A particle in a polyiamond of 42 triangles

·· ·· ·· ·· ·· ·· ·· ▲A ·· ·· ··
·· ·· ·· ▼B ▲C ▼D ▲E ▼F ▲G ▼H ··
▼I ▲J ▼K ▲L ▼M ▲N ▼O ▲P ▼Q ▲R ▼S
▲T ▼U ▲V ▼W ▲X ▼Y ▲Z ▼a ▲b ▼c ▲d
▼e ▲f ▼g ▲h ▼i ▲j ▼k ▲l ▼m ·· ··
·· ▼n ·· ▼o ·· ▼p ·· ·· ·· ·· ··

These equilateral triangles of side 1 are joined along their common edges. Bound the lowest eigenvalue λ₁ of the continuum −∇² with hard walls. Where is the particle?

Bounds are rounded outwards (lower ones down, upper ones up), and the tabulated levels μ are rounded down. Gaps come from the printed bounds.

The area is 21√3/2, so Faber–Krahn gives λ₁ ≥ 0.9990. Along the three lattice directions, chord lengths ℓ are at most (6, 5, 4) in L, M, N, O, P, Q, V, W, X, Y, Z and a; (5, 5, 4) in g, h, i, j and k; (5, 4, 4) in C, D, E, F and G. Each chord costs at least π²/ℓ², |∇ψ|² is 2/3 of the three squared derivatives' sum, and no triangle, listed or not, has a smaller Σ1/ℓ² than the first, so λ₁ ≥ (2π²/3)(1/36 + 1/25 + 1/16) ≥ 0.8571.

Crouzeix–Raviart functions are linear on each triangle and match only at edge midpoints. Their lowest level μ obeys μu = 16u − 4s, where s sums u over the other edges of an edge's two triangles. By Collatz–Wielandt, the largest s/u for any positive u on the 51 inner edges bounds μ from below:

edge | u | s | s/u ≤
AF | 23 | 47 + 39 = 86 | 3.740
BC | 25 | 33 + 57 = 90 | 3.600
CD | 33 | 25 + 57 + 41 = 123 | 3.728
CM | 57 | 25 + 33 + 70 + 85 = 213 | 3.737
DE | 41 | 33 + 47 + 71 = 151 | 3.683
EF | 47 | 23 + 41 + 71 + 39 = 174 | 3.703
EO | 71 | 41 + 47 + 91 + 85 = 264 | 3.719
FG | 39 | 23 + 47 + 24 + 50 = 144 | 3.693
GH | 24 | 39 + 50 = 89 | 3.709
GQ | 50 | 39 + 24 + 72 + 49 = 184 | 3.680
IJ | 15 | 25 + 31 = 56 | 3.734
JK | 25 | 15 + 31 + 45 = 91 | 3.640
JU | 31 | 15 + 25 + 25 + 49 = 114 | 3.678
KL | 45 | 25 + 70 + 73 = 168 | 3.734
LM | 70 | 57 + 45 + 73 + 85 = 260 | 3.715
LW | 73 | 45 + 70 + 71 + 87 = 273 | 3.740
MN | 85 | 57 + 70 + 91 + 99 = 317 | 3.730
NO | 91 | 71 + 85 + 99 + 85 = 340 | 3.737
NY | 99 | 85 + 91 + 98 + 96 = 370 | 3.738
OP | 85 | 71 + 91 + 72 + 83 = 317 | 3.730
PQ | 72 | 50 + 85 + 83 + 49 = 267 | 3.709
Pa | 83 | 85 + 72 + 86 + 67 = 310 | 3.735
QR | 49 | 50 + 72 + 23 + 37 = 182 | 3.715
RS | 23 | 49 + 37 = 86 | 3.740
Rc | 37 | 49 + 23 + 44 + 22 = 138 | 3.730
TU | 25 | 31 + 12 + 49 = 92 | 3.680
Te | 12 | 25 + 18 = 43 | 3.584
UV | 49 | 31 + 25 + 71 + 56 = 183 | 3.735
VW | 71 | 73 + 49 + 56 + 87 = 265 | 3.733
Vg | 56 | 49 + 71 + 38 + 50 = 208 | 3.715
WX | 87 | 73 + 71 + 98 + 83 = 325 | 3.736
XY | 98 | 99 + 87 + 83 + 96 = 365 | 3.725
Xi | 83 | 87 + 98 + 61 + 63 = 309 | 3.723
YZ | 96 | 99 + 98 + 86 + 75 = 358 | 3.730
Za | 86 | 83 + 96 + 75 + 67 = 321 | 3.733
Zk | 75 | 96 + 86 + 57 + 41 = 280 | 3.734
ab | 67 | 83 + 86 + 44 + 36 = 249 | 3.717
bc | 44 | 37 + 67 + 36 + 22 = 162 | 3.682
bm | 36 | 67 + 44 + 21 = 132 | 3.667
cd | 22 | 37 + 44 = 81 | 3.682
ef | 18 | 12 + 38 + 15 = 65 | 3.612
fg | 38 | 56 + 18 + 15 + 50 = 139 | 3.658
fn | 15 | 18 + 38 = 56 | 3.734
gh | 50 | 56 + 38 + 61 + 30 = 185 | 3.700
hi | 61 | 83 + 50 + 30 + 63 = 226 | 3.705
ho | 30 | 50 + 61 = 111 | 3.700
ij | 63 | 83 + 61 + 57 + 33 = 234 | 3.715
jk | 57 | 75 + 63 + 33 + 41 = 212 | 3.720
jp | 33 | 63 + 57 = 120 | 3.637
kl | 41 | 75 + 57 + 21 = 153 | 3.732
lm | 21 | 36 + 41 = 77 | 3.667

So μ ≥ 16 − 4×273/73 = 76/73, from LW. Liu's bound 1/λ₁ ≤ 1/μ + (0.1893h)² allows for what such functions miss on triangles of side h. With h = 1 it gives λ₁ ≥ 1.003. From above, take a continuous piecewise linear ψ with these values on the lattice with h = 1/2, where dots lie on the wall:

                                 ·
                               ·   ·
             ·   ·   ·   ·   ·   2   ·   ·   ·
               ·   3   5   7   7   5   2   ·
 ·   ·   ·   ·   ·   8  12  13  11   7   ·   ·   ·
   ·   2   4   7  11  15  17  16  12   7   2   ·
     ·   5   9  13  17  19  19  16  11   5   ·
   ·   4   8  12  16  18  18  16  12   7   2   ·
 ·   2   5   9  12  14  15  14  11   6   ·   ·   ·
   ·   2   4   7   8   9   9   7   4   ·
     ·   1   ·   3   ·   3   ·   ·   ·
       ·   ·   ·   ·   ·   ·
         ·       ·       ·

With Σψ² = 6545 and Σψψ′ = 17936 over neighbouring pairs, λ₁ ≤ 32(19635 − 17936)/(19635 + 17936) ≤ 1.448. On finer meshes, the same two methods give:

h | edges | μ | lower | upper | gap/upper | time
1/2 | 228 | 1.244 | 1.230 | 1.438 | 14% | 10 ms
1/4 | 960 | 1.295 | 1.291 | 1.369 | 5.7% | 20 ms
1/8 | 3936 | 1.315 | 1.314 | 1.345 | 2.3% | 50 ms
1/16 | 15936 | 1.3236 | 1.323 | 1.336 | 0.97% | 0.7 s (also bounding λ₂ to λ₅)

Given λ₂ ≥ 2.55 from the last mesh, Lehmann–Goerisch with 4017 quartic functions narrows this to 1.329403 ≤ λ₁ ≤ 1.329460.

From the largest down, the probabilities in the best trial state, and in brackets those of the Crouzeix–Raviart eigenvector at h = 1 (both uncertified), are Y 10.1% (8.8%), N 8.8% (7.8%), X 7.8% (7.3%), Z 7.8% (6.8%), O 6.9% (6.2%), a 6.4% (5.7%), P 6.4% (5.8%), W 5.8% (5.5%), M 4.5% (4.7%), i 3.8% (4.3%), L 3.6% (3.8%), k 3.2% (3.2%) and the other 30 together 24.9% (30.1%).